A moment bootstrap for the Kondo–Hubbard model on the square lattice with flux π at n = 3/4

Spin-½ electrons move on an infinite two-dimensional lattice with sites A and B in each cell. Each site i also has a localized spin ½, labelled i′. Each cell's bonds, with the far end's cell offset in brackets, are of two types:
  α: A–B, B–A(1,0), with t = 1
  β: A–A(0,1), with t = 1; B–B(0,1), with t = −1
Each site has four bonds.

  H = −Σ_bonds t T_ij + Σ_sites [U d_i + J_K S_i·S_i′],

with T_ij = Σ_σ (c†_iσ c_jσ + h.c.), n_i = n_i↑ + n_i↓, d_i = n_i↑ n_i↓ and S_i the spin at i. Here U = 3 and J_K = 3. There are n = 3/4 electrons per site, or 3/2 per cell, and e is the ground-state energy per site. Which families of operators raise the lower bound on e most?

Bounds on e are rounded outwards (lower ones down, upper ones up). Gaps and percentages come from the rounded bounds.

For any operators O_a, the matrix ⟨O_a† O_b⟩ is positive semidefinite. The expectation values (moments) of a ground state averaged over the symmetries of H obey this. So the least energy of all symmetric moments that do, and that have the given density, is a lower bound, which a sum of squares certifies. Symmetries may change signs of c, so within a type a hopping on a bond of opposite t counts with a minus sign. Sites are named by position, so B10 is site B of cell (1,0). The equation of motion
  [c↑(A11), H] = −[c↑(B01) + c↑(A10) + c↑(B11) + c↑(A12)] + 3 n↓(A11) c↑(A11) + 1.5(S(A11′)·σ c(A11))↑
suggests which O to try, with σ the Pauli matrices.

Positive density matrices on single bonds, kept throughout, give e ≥ −3.3061. At that optimum the amplitudes g = ⟨c†_i↑ c_j↑⟩ around the unprimed orbital of a site have Σg² = 4 × 0.320² ≈ 0.410, above Pauli's limit ⟨n↑⟩(1 − ⟨n↑⟩) = 0.375 × 0.625 ≈ 0.234. Operators are taken from windows: those of radius 0 to 3, counted in bonds, around the site A00 hold 1, 5, 13 and 25 sites. Taking as O every c_i and c†_i in the largest window gives −3.0715. That optimum has Σg² = 4 × 0.2103² ≈ 0.177. The orbital is empty, spin up, spin down or doubly occupied with probabilities 0.275, 0.350, 0.350 and 0.025, for which Cauchy–Schwarz allows 0.350(√0.275 + √0.025)² ≈ 0.163, so no state has these moments. Adding b_iσ = (2n_i,−σ − 1)c_iσ and S_i′ c_i gives −2.4394. With windows of radius 0, 1, 2 and 3 this bound is −3.3061, −2.4877, −2.4458 and −2.4394.

Upper bounds come from trial states. Uncorrelated sites, filled at random so as to minimize just the on-site terms, have energy −1.6875. A Fermi sea among frozen local spins in a tripled cell (a net spin of 0.06 per site, densities that differ by up to 0.16 on equivalent sites) gives e ≤ −1.4914. Separate strips holding 3/4 of the bonds, in matrix-product states of bond dimension 120, give e ≤ −2.1636. A gap is the distance from a lower bound to −2.1636, relative to the energy −1.6875 + 2.1636 = 0.4761 gained over the uncorrelated sites.

Each round now tries every remaining family and keeps the best. One-site operators fill the window of radius 2, and the others that of radius 1, which has 4 bonds. Here a pair i, j is a bond; a triple i, j, k is any three connected sites; l is two bonds from i; ñ_i = n_i − 1. Adjoints and all spin components are included, and an index may be primed. A ground state also has ⟨[H, O]⟩ = 0, which is tried for number-conserving O of low degree whose equation needs no new moments. Trials above a size limit were skipped. Each entry is the rise of the rounded lower bound, in percent of the distance 0.2758 from −2.4394 to the upper bound, and 0 stands for anything under 0.05.
family | new moments at first | round 1 | round 2 | round 3 | round 4 | round 5 | round 6
{n_i, n_i², S_i S_i′, S_i, c†_i c_j} | 201 | 0 | 0 | 0 | 0 | 0 | 0.9
{c_i c_i, c_i c_j} | 28 | 0 | 0 | 0 | 0 | 0 | 0
ñ_i c_j | 120 | 2.5 | 7.7 | 3.0 | kept | kept | kept
S_i c_j | 336 | 7.0 | kept | kept | kept | kept | kept
c†_i c_j c_j | 119 | 1.4 | 0.8 | 0.1 | 1.5 | kept | kept
S_i S_j | 45 | 0 | 0 | 0 | 0 | 0 | 0
S_i b_j | 336 | 3.0 | 9.0 | kept | kept | kept | kept
c†_i c_j c_k | 851 | 0.1 | 3.0 | not tried | not tried | not tried | not tried
ñ_i ñ_j c_k | 493 | 0 | 0 | 0 | 0 | not tried | not tried
S_i S_l | 95 | 0 | 0 | 0 | 0 | 0 | 0
⟨[H, O]⟩ = 0 | 0 | 0 | 0.1 | 0.1 | 0.1 | 1.8 | kept
Once S_i c_j is in, the gain from S_i b_j grows from 3.0% to 9.0%. Once S_i c_j is in, the gain from ñ_i c_j grows from 2.5% to 7.7%.

In the ladder each row adds to those above it. The last columns are some uncertified means at one optimum. Sums and limits use their unrounded values.
added | moments | largest matrix | seconds for this solve alone | lower bound | gap | S_i·S_i′ | d_i | T_ij on α | T_ij on β | Σg² | its Cauchy–Schwarz limit
bonds only | 69 | 10 | <0.1 | −3.3061 | 240% | −0.324 | 0.076 | 1.280 | 1.280 | 0.410 | 0.214
c_i | 88 | 25 | <0.1 | −3.0715 | 191% | −0.488 | 0.025 | 0.841 | 0.841 | 0.177 | 0.163
{b_i, S_i′ c_i} | 220 | 75 | 0.3 | −2.4394 | 58% | −0.479 | 0.010 | 0.517 | 0.517 | 0.067 | 0.136
S_i c_j | 556 | 91 | 1 | −2.4201 | 54% | −0.479 | 0.013 | 0.512 | 0.512 | 0.066 | 0.142
S_i b_j | 903 | 107 | 2 | −2.3953 | 49% | −0.475 | 0.017 | 0.511 | 0.511 | 0.065 | 0.151
ñ_i c_j | 1047 | 115 | 3 | −2.3871 | 47% | −0.477 | 0.018 | 0.505 | 0.505 | 0.064 | 0.151
c†_i c_j c_j | 1185 | 123 | 4 | −2.3830 | 46% | −0.474 | 0.019 | 0.509 | 0.509 | 0.065 | 0.154
⟨[H, O]⟩ = 0 | 1185 | 123 | 5 | −2.3781 | 45% | −0.481 | 0.020 | 0.497 | 0.497 | 0.062 | 0.155
{n_i, n_i², S_i S_i′, S_i, c†_i c_j} | 1353 | 123 | 4 | −2.3755 | 45% | −0.481 | 0.020 | 0.496 | 0.496 | 0.062 | 0.155

From the bound −2.3755 after round 6, leaving out {b_i, S_i′ c_i} costs 0.2171; c_i costs 0.1036; S_i c_j costs 0.0314; ñ_i c_j costs 0.0184; S_i b_j costs 0.0092; ⟨[H, O]⟩ = 0 costs 0.0075; c†_i c_j c_j costs 0.0075; {n_i, n_i², S_i S_i′, S_i, c†_i c_j} costs 0.0026.

The gap 0.2119 of the best bound splits among the terms of H by the difference of their uncertified means (each T as on the first bond of its type):
term | coefficient per site | mean in the bound | in the best trial state | part of the gap
S_i·S_i′ | 3 | −0.4807 | −0.5088 | −0.0843
d_i | 3 | 0.0196 | 0.0145 | −0.0153
T_ij on α bonds | −1 | 0.4962 | 0.2150 | 0.2812
T_ij on β bonds | −1 | 0.4962 | 0.4657 | 0.0305
These approximate parts add up to 0.2121.

Result: −2.3755 ≤ e ≤ −2.1636, a gap of 45%.